Completing the square for HeH₇⁸⁺ as a hexagonal bipyramid

Nuclei 1–6 (charge 1) are at height z = 0, 0.5 from the z axis, at azimuths 0°, 60°, …, 300°; nucleus 7 (charge 2) is at (0,0,0.6); nucleus 8 (charge 1) is at (0,0,−0.6). They are held fixed. An electron in ℝ³, at distances r₁, …, r₈ from them, has H = −½Δ − 1/r₁ − … − 1/r₆ − 2/r₇ − 1/r₈ in atomic units. We bound its ground energy E from below by an inequality that holds point by point.

Bounds are rounded outwards (lower ones down, upper ones up). Gaps, and the percentages of them closed, come from the printed numbers.

For any real vector field F, ‖∇ψ + Fψ‖² ≥ 0 shows that E is at least the infimum of W = V + ½div F − ½|F|², V being H's potential. With unit vectors uᵢ pointing away from the nuclei, div uᵢ = 2/rᵢ. So F = u₁ + u₂ + u₃ + u₄ + u₅ + u₆ + 2u₇ + u₈ cancels V exactly, but reaches |F| = 9 far away and proves only E ≥ −40.5.

The point group C₆v makes the sites within {1–6} equivalent. The distances are
site | to 1 | to 2 | to 3 | to 4 | to 5 | to 6 | to 7 | to 8
1 | 0 | 0.5 | 0.866 | 1 | 0.866 | 0.5 | 0.781 | 0.781
7 | 0.781 | 0.781 | 0.781 | 0.781 | 0.781 | 0.781 | 0 | 1.2
8 | 0.781 | 0.781 | 0.781 | 0.781 | 0.781 | 0.781 | 1.2 | 0

Keep those cusps but let F = Σ fᵢuᵢ weaken with tᵢ = rᵢ/(rᵢ + 0.6). Then V + ½div F = Σ [(fᵢ − Zᵢ)/rᵢ + ½uᵢ·∇fᵢ], Zᵢ being the charges. Tuning the coefficients, and then searching among round ones nearby, gives
f₁ = 1 − 2.1t₁ − 3.7t₁² + 1.7t₁(t₂+t₆) + 1.3t₁(t₃+t₅) − 1.9t₁t₄ + 0.9t₁t₇ + 0.9t₁t₈,
f₇ = 2 − 1.4t₇ − 3.6t₇² + 0.6t₇(t₁+t₂+t₃+t₄+t₅+t₆) − 1.1t₇t₈,
f₈ = 1 − 0.1t₈ − 2t₈² − 0.1t₈(t₁+t₂+t₃+t₄+t₅+t₆) + 0.2t₈t₇,
and the others by symmetry. Far away every t is 1, so Σ fᵢ = 6×1.1 + (−0.5) + (−1.5) = 4.6 and W = −10.58. At some nearer points, in floating point, with W from the two rounded columns before it:
point | all tᵢ | all fᵢ | V + ½div F | ½F² | W
centroid | 0.45 0.45 0.45 0.45 0.45 0.45 0.50 0.50 | 0.54 0.54 0.54 0.54 0.54 0.54 0.94 0.36 | −12.032 | 0.168 | −12.200
midway 1–2 | 0.29 0.29 0.52 0.60 0.60 0.52 0.55 0.55 | 0.86 0.86 0.29 0.45 0.45 0.29 0.73 0.24 | −10.052 | 1.732 | −11.784
midway 1–8 | 0.39 0.47 0.55 0.57 0.55 0.47 0.61 0.39 | 0.71 0.53 0.39 0.43 0.39 0.53 0.64 0.58 | −9.938 | 2.148 | −12.086
midway 1–7 | 0.39 0.47 0.55 0.57 0.55 0.47 0.39 0.61 | 0.71 0.53 0.39 0.43 0.39 0.53 1.33 0.06 | −10.817 | 1.131 | −11.948
midway 1–3 | 0.42 0.29 0.42 0.52 0.56 0.52 0.52 0.52 | 0.56 0.85 0.56 0.38 0.50 0.38 0.85 0.32 | −11.539 | 0.352 | −11.891
At a nucleus W stays finite, but can depend on the direction of approach: −10.19 ± 1.00 at 1, −10.88 ± 0.15 at 7 and −11.27 ± 0.77 at 8. The lowest value that a search finds is −12.225, at the distances 0.89, 0.94, 0.97, 0.96, 0.92, 0.88, 0.20, 1.4 from the nuclei. Points prove nothing between them, so interval arithmetic covers space, up to symmetry, with about 80000 boxes, and proves W ≥ −12.23 in all of them and beyond. Hence E ≥ −12.23.

W is concave in the coefficients, so tuning them is a convex problem. The proved floors below come from unrounded coefficients, tuned with a penalty on their size and a margin far away to spare boxes; the last column is the optimum without those, on sample points and uncertified. If ten million boxes give no proof, the penalty is raised, and the table counts only the last try. Gaps are measured from the top of −11.8836 ≤ E ≤ −11.8815, which 17 Sturmian shells give in 2.9 s.
terms in fᵢ | coefficients | E ≥ | gap/(−E) | boxes | time | optimum
tᵢ | 3 | −16.6 | 40% | 2000 | 0.6 s | −16.5
up to tᵢ² | 6 | −15.2 | 28% | 4000 | 0.5 s | −15.0
up to tᵢ⁴ | 12 | −13.2 | 11% | 50000 | 1.2 s | −13.0
up to tᵢ², tᵢtⱼ | 15 | −12.14 | 2.2% | 600000 | 10 s | −12.10
up to tᵢ³, tᵢtⱼ | 18 | −11.964 | 0.69% | 1000000 | 18 s | −11.962
up to tᵢ⁴, tᵢtⱼ, tᵢ²tⱼ, tᵢtⱼ² | 39 | −11.907 | 0.21% | 9000000 | 116 s | −11.900

From the optimum −15.0, two more powers of tᵢ close 64% of the gap, and the products tᵢtⱼ instead close 93%. In the second row, 70% of the optimum's Lagrange multipliers sit within 0.03 of {1–6}, where W swings over −12.70 ± 2.30 with the direction. With the products that swing is ± 0.96. Leaving out one product and its symmetric partners lowers the optimum −12.10 to −12.15 for t₁t₃ (0.866 apart) and −12.15 for t₁t₄ (1 apart), but widens the fourth row's optimal gap by under a fifth for t₁t₂ (0.5 apart), t₁t₇ (0.781 apart), t₁t₈ (0.781 apart) or t₇t₈ (1.2 apart).